Frustrating spins 1/2 on a polyhedron of 4 triangles and 8 quadrilaterals

All 12 sites have spin s = 1/2. H = Σ J Sᵢ·Sⱼ over 22 bonds:
J = 1 on 1–7, 1–12, 3–4, 3–7, 4–11, 5–6, 5–10, 6–7, 7–8, 8–12, 10–12, 11–12
J = −1 on 1–2, 8–9
J = x on 2–3, 2–11, 3–6, 4–5, 6–9, 7–12, 9–10, 10–11
As x rises from 0, bound the first point x* at which the ground state's total spin changes.

Bounds are rounded outwards (lower ones down, upper ones up), and the intercepts and slopes of the states' lines are rounded up. Percentages come from the printed bounds.

Write H = A + xB. For x ≤ 0, Lieb–Mattis applies to the sublattices {1,2,3,6,8,9,10,11} and {4,5,7,12}, of spins 8×1/2 = 4 and 4×1/2 = 2, so S = 2. Let E be the lowest energy with S = 2, and F that of the other 6 sectors. Certified diagonalization (<0.1 s) gives, at x = 0:
S | multiplets | energy ≥ | slope ⟨B⟩ ≤
0 | 132 | −4.502 | −0.175
1 | 297 | −4.888 | 0.731
2 | 275 | −5.124 | 1.359
3 | 154 | −4.061 | 1.477
4 | 54 | −2.632 | 1.731
5 | 11 | −0.285 | 1.953
The one sector left out has energy ≥ 2.499.

Split B into solvable pieces, with S(…) summing spins:
  0.5 S₂·S(3,11) ≥ −0.5×(1/2)×(1 + 1) = −0.5; likewise S₉·S(6,10)
  0.5 S₃·S(2,6) ≥ −0.5×(1/2)×(1 + 1) = −0.5; likewise S₆·S(3,9), S₁₀·S(9,11) and S₁₁·S(2,10)
  S₄·S₅ ≥ −(1/2)×(1/2 + 1) = −0.75
  S₇·S₁₂ ≥ −(1/2)×(1/2 + 1) = −0.75
Pairs in several pieces get their full J: 2×0.5 = 1 on 2–3, 3–6 (and pairs equivalent by symmetry). So B ≥ −2×0.5 − 4×0.5 − 0.75 − 0.75 = −4.5. By Weyl, F ≥ −4.888 − 4.5x while E's state at x = 0 gives E ≤ −5.123 + 1.359x, so x* ≥ 0.235/5.859 ≥ 0.0401.

E and F are concave, so they lie above their chords and below their states' lines ⟨A⟩ + x⟨B⟩. The spin holds while one of E's lines is under F's chords, and has changed once one of F's lines is under E's chords. A coarse scan first finds the spin changed at x = 0.5, so start there.
x = 0.5: E ≥ −4.653 with line −4.835 + 0.367x, and F ≥ −5.254 (S = 0) with line −4.224 − 2.058x.
  −5.123 + 1.359x minus F's chord is −0.235 at 0 and 0.8105 at 0.5, so x* ≥ 0.5×0.235/1.0455 ≥ 0.11.
  −4.224 − 2.058x minus E's chord is 0.9 at 0 and −0.6 at 0.5, so x* ≤ 0.5×0.9/1.5 ≤ 0.30.
x = 0.2: E ≥ −4.878 with line −5.092 + 1.076x, and F ≥ −4.809 (S = 1) with line −4.799 − 0.044x.
  [0, 0.2] is safe: at worst, at 0.2, −4.876 < −4.809.
  −5.092 + 1.076x minus F's chord is −0.0678 at 0.2 and 0.7 at 0.5, so x* ≥ 0.2 + 0.3×0.0678/0.7678 ≥ 0.226.
  −4.224 − 2.058x minus E's chord is 0.2424 at 0.2 and −0.6 at 0.5, so x* ≤ 0.2 + 0.3×0.2424/0.8424 ≤ 0.287.
x = 0.3: E ≥ −4.78 with line −5.043 + 0.88x, and F ≥ −4.869 (S = 0) with line −4.335 − 1.773x.
  −5.092 + 1.076x minus F's chord is −0.0678 at 0.2 and 0.0998 at 0.3, so x* ≥ 0.2 + 0.1×0.0678/0.1676 ≥ 0.240.
  −4.335 − 1.773x minus E's chord is 0.1884 at 0.2 and −0.0869 at 0.3, so x* ≤ 0.2 + 0.1×0.1884/0.2753 ≤ 0.269.
x = 0.25: E ≥ −4.8262 with line −5.0718 + 0.9829x, and F ≥ −4.8173 (S = 1) with line −4.7429 − 0.2974x.
  [0.2, 0.25] is safe: at worst, at 0.25, −4.826 < −4.818.
  −5.0718 + 0.9829x minus F's chord is −0.008775 at 0.25 and 0.09207 at 0.3, so x* ≥ 0.25 + 0.05×0.008775/0.100845 ≥ 0.2543.
  −4.7429 − 0.2974x minus E's chord is 0.00895 at 0.25 and −0.05212 at 0.3, so x* ≤ 0.25 + 0.05×0.00895/0.06107 ≤ 0.2574.
x = 0.259: E ≥ −4.8174 with line −5.0673 + 0.9651x, and F ≥ −4.8202 (S = 1) with line −4.7317 − 0.3412x.
  −5.0673 + 0.9651x minus F's chord is −0.008725 at 0.25 and 0.0028609 at 0.259, so x* ≥ 0.25 + 0.009×0.008725/0.0115859 ≥ 0.2567.
  −4.7317 − 0.3412x minus E's chord is 0.0092 at 0.25 and −0.0026708 at 0.259, so x* ≤ 0.25 + 0.009×0.0092/0.0118708 ≤ 0.2570.

So 0.2567 ≤ x* ≤ 0.2570. The width is 0.12% of the lower end, and Weyl's bound reached 16% of that end. To first order in x, S = 1 would cross at (−4.888 + 5.124)/(1.359 − 0.731) ≈ 0.376. Classical spins start to cant near 0.184. Further diagonalization finds a ground state with S = 1 at x = 0.258; S = 0 at x = 0.5, 1, 1.5, 2, 3, 5 and 10.